A quantum dot of 21 unit cubes in two layers

Layer 1:
· · A B
C D E F
G H I ·
J K · ·

Layer 2:
· · L M
N O P Q
R S · ·
T U · ·

Layers are stacked along z, with x to the right and y up the page. Bound the lowest eigenvalue λ of the continuum −∇² in the union of A to U, with ψ = 0 on its surface. Where is the coarse lower bound's slack?

Bounds are rounded outwards (lower ones down, upper ones up). Gaps come from the printed bounds.

Enlarging the dot lowers λ, so the enclosing 4×4×2 box gives λ ≥ π²(1/16 + 1/16 + 1/4) ≥ 3.701. The ball of the same volume 21, with a radius just under 1.7115, lies lower too (Faber–Krahn), so λ ≥ π²/1.7115² ≥ 3.369. Along a wall-to-wall chord of length ℓ, the kinetic energy is at least π²/ℓ² per unit probability. Summed over the axis-parallel chords through a point, 1/ℓ² is 1/16 + 1/9 + 1/4 = 61/144 in C, D, E, N and O; 1/9 + 1/9 + 1/4 = 17/36 in G and H; 1/16 + 1/4 + 1/4 = 9/16 in F, P and Q; 1/9 + 1/4 + 1/4 = 11/18 in A, J, K, R, S, T and U; 1/4 + 1/4 + 1/4 = 3/4 in B, L and M; 1/9 + 1/9 + 1 = 11/9 in I. So λ ≥ 61π²/144 ≥ 4.180.

A plane section, which costs at least its own lowest level (certified separately), can replace two of the chords. Each cube then pays for its section and for the chord normal to it.

normal | sections and their lower bounds | a cheapest cube | λ ≥
x | CGJNRT, DHKOSU 3.56; AEILP 4.69; BFMQ 4.93 | C: 3.56 + π²/16 | 4.17
y | CDEFNOPQ 3.08; GHIRS 4.69; ABLM, JKTU 4.93 | C: 3.08 + π²/9 | 4.17
z | ABCDEFGHIJK 2.58; LMNOPQRSTU 3.46 | A: 2.58 + π²/4 | 5.04

The inscribed 2×3×2 box CDGHJKNORSTU gives λ ≤ 11π²/18 ≤ 6.032. A better trial state mixes the normalized ground states of four boxes, each extended by zero: u₁ on CDGHJKNORSTU (2×3×2, level 6.032), u₂ on ABEFLMPQ (2×2×2, level 7.403), u₃ on CDEFNOPQ (4×1×2, level 12.96) and u₄ on CDEGHI (3×2×1, level 13.44). Where they overlap, (∫uᵢuⱼ, ∫∇uᵢ·∇uⱼ) is (0.214, 0.899) for u₁u₃; (0.394, 1.84) for u₁u₄; (0.360, 2.00) for u₂u₃; (0.0356, −0.124) for u₂u₄; (0.321, 1.79) for u₃u₄. These are rounded to the safe side, and ψ = 50u₁ + u₂ + 3u₃ + 4u₄ has ∫ψ² ≥ 2757.9488 and ∫|∇ψ|² ≤ 16478.751, so λ ≤ 5.976.

Hersch's method gives each shared face its own number p, and adds p∫ψ² over that face to the energy on one side and −p∫ψ² on the other, which changes nothing in total. Each cube then separates into intervals with these Robin coefficients at their ends (∞ at walls), and λ is at least the lowest cube's level. The table gives each interval's two coefficients and its ground state, with rounded constants and coordinates measured within the cube, and adds up the exact levels, each rounded down.

cube | x ends: ground state | y | z | level ≥
A | (∞, 0.6): sin(1.88x) | (−1.1, ∞): sinh(0.553(1−y)) | (∞, −0.1): sin(1.50z) | 3.53 − 0.31 + 2.26 = 5.48
B | (−0.6, ∞): sin(1.05(1−x)) | (−0.2, ∞): sin(1.43(1−y)) | (∞, 0): sin(πz/2) | 1.10 + 2.05 + 2.46 = 5.61
C | (∞, −0.3): sin(1.35x) | (−0.5, ∞): sin(1.17(1−y)) | (∞, 0): sin(πz/2) | 1.82 + 1.35 + 2.46 = 5.63
D | (0.3, 0.3): cos(0.756x − 0.38) | (−0.2, ∞): sin(1.43(1−y)) | (∞, 0.2): sin(1.69z) | 0.57 + 2.05 + 2.85 = 5.47
E | (−0.3, 1): sin(0.568(1−x) + 0.52) | (1, 1.1): cos(1.33y − 0.64) | (∞, 0.5): sin(1.84z) | 0.32 + 1.77 + 3.37 = 5.46
F | (−1, ∞): (1−x) | (∞, 0.2): sin(1.69y) | (∞, 0.2): sin(1.69z) | 2.85 + 2.85 = 5.70
G | (∞, −0.2): sin(1.43x) | (0.6, 0.5): cos(1.00y − 0.54) | (∞, 0): sin(πz/2) | 2.05 + 1.00 + 2.46 = 5.51
H | (0.2, 2.1): sin(1.21(1−x) + 0.52) | (1, 0.2): cos(0.990y − 0.79) | (∞, 0.3): sin(1.74z) | 1.46 + 0.97 + 3.03 = 5.46
I | (−2.1, ∞): sinh(2.03(1−x)) | (∞, −1): y | (∞, ∞): sin(πz) | −4.12 + 9.86 = 5.74
J | (∞, −0.2): sin(1.43x) | (∞, −0.6): sin(1.05y) | (∞, 0): sin(πz/2) | 2.05 + 1.10 + 2.46 = 5.61
K | (0.2, ∞): sin(1.69(1−x)) | (∞, −1): y | (∞, 0.1): sin(1.63z) | 2.85 + 2.66 = 5.51
L | (∞, 0.8): sin(1.96x) | (−1.3, ∞): sinh(0.978(1−y)) | (0.1, ∞): sin(1.63(1−z)) | 3.83 − 0.96 + 2.66 = 5.53
M | (−0.8, ∞): sin(0.759(1−x)) | (0, ∞): cos(πy/2) | (0, ∞): cos(πz/2) | 0.57 + 2.46 + 2.46 = 5.49
N | (∞, −0.4): sin(1.26x) | (−0.5, ∞): sin(1.17(1−y)) | (0, ∞): cos(πz/2) | 1.59 + 1.35 + 2.46 = 5.40
O | (0.4, 0.6): cos(0.956x − 0.40) | (0, ∞): cos(πy/2) | (−0.2, ∞): sin(1.43(1−z)) | 0.91 + 2.46 + 2.05 = 5.42
P | (−0.6, 0.6): exp(−0.6x) | (∞, 1.3): sin(2.12y) | (−0.5, ∞): sin(1.17(1−z)) | −0.36 + 4.49 + 1.35 = 5.48
Q | (−0.6, ∞): sin(1.05(1−x)) | (∞, 0): sin(πy/2) | (−0.2, ∞): sin(1.43(1−z)) | 1.10 + 2.46 + 2.05 = 5.61
R | (∞, −0.3): sin(1.35x) | (0.8, 0.5): cos(1.08y − 0.64) | (0, ∞): cos(πz/2) | 1.82 + 1.15 + 2.46 = 5.43
S | (0.3, ∞): sin(1.74(1−x)) | (0.7, 0): cos(0.751(1−y)) | (−0.3, ∞): sin(1.35(1−z)) | 3.03 + 0.56 + 1.82 = 5.41
T | (∞, 0): sin(πx/2) | (∞, −0.8): sin(0.759y) | (0, ∞): cos(πz/2) | 2.46 + 0.57 + 2.46 = 5.49
U | (0, ∞): cos(πx/2) | (∞, −0.7): sin(0.921y) | (−0.1, ∞): sin(1.50(1−z)) | 2.46 + 0.84 + 2.26 = 5.56

Hence λ ≥ 5.40, set by N, which beats the planes' 5.04. Subdividing tightens this. Each row below uses the optimal p on its grid for the lower bound, and Rayleigh–Ritz with piecewise triquadratic functions for the upper one. Graded parts grow as 1:3:5 from both ends.

parts per side | numbers p | functions | lower | upper | gap/upper | time
1 | 36 | 79 | 5.49 | 5.85 | 6.2% | 20 ms
2 equal | 396 | 951 | 5.63 | 5.79 | 2.8% | 90 ms
4 equal | 3600 | 9103 | 5.706 | 5.770 | 1.1% | 1.4 s
4 graded | 3600 | 9103 | 5.720 | 5.767 | 0.81% | 1.3 s
6 graded | 12636 | 32519 | 5.741 | 5.764 | 0.40% | 17 s

With undivided cubes, the best p makes all 21 levels equal, and their Lagrange multipliers act as probabilities. On the best trial state the 21 inequalities have a total slack of 5.764 − 5.49 ≈ 0.27. The shares, uncertified, are:

cube | multiplier | trial probability | slack
H | 16.7% | 17.1% | 31.0%
S | 13.1% | 14.5% | 6.7%
G | 9.8% | 13.0% | 0.3%
R | 10.1% | 12.7% | 1.1%
D | 8.9% | 7.7% | 13.8%
O | 8.0% | 6.7% | 21.5%
C | 3.5% | 4.7% | 0.1%
N | 3.5% | 4.6% | 0.1%
K | 3.2% | 4.1% | 0.9%
U | 3.0% | 3.9% | 0.1%
J | 2.8% | 3.8% | 0.1%
T | 2.8% | 3.7% | 0.1%
E | 5.1% | 1.3% | 10.4%
P | 3.4% | 0.8% | 7.4%
I | 1.2% | 0.5% | 5.3%
A | 1.1% | 0.2% | 0.5%
L | 1.2% | 0.2% | 0.5%
F | 0.8% | 0.2% | 0.1%
Q | 0.6% | 0.1% | 0.1%
B, M (each) | 0.6% | 0.1% | <0.1%
sum as rounded | 100.0% | 100.0% | 100.1%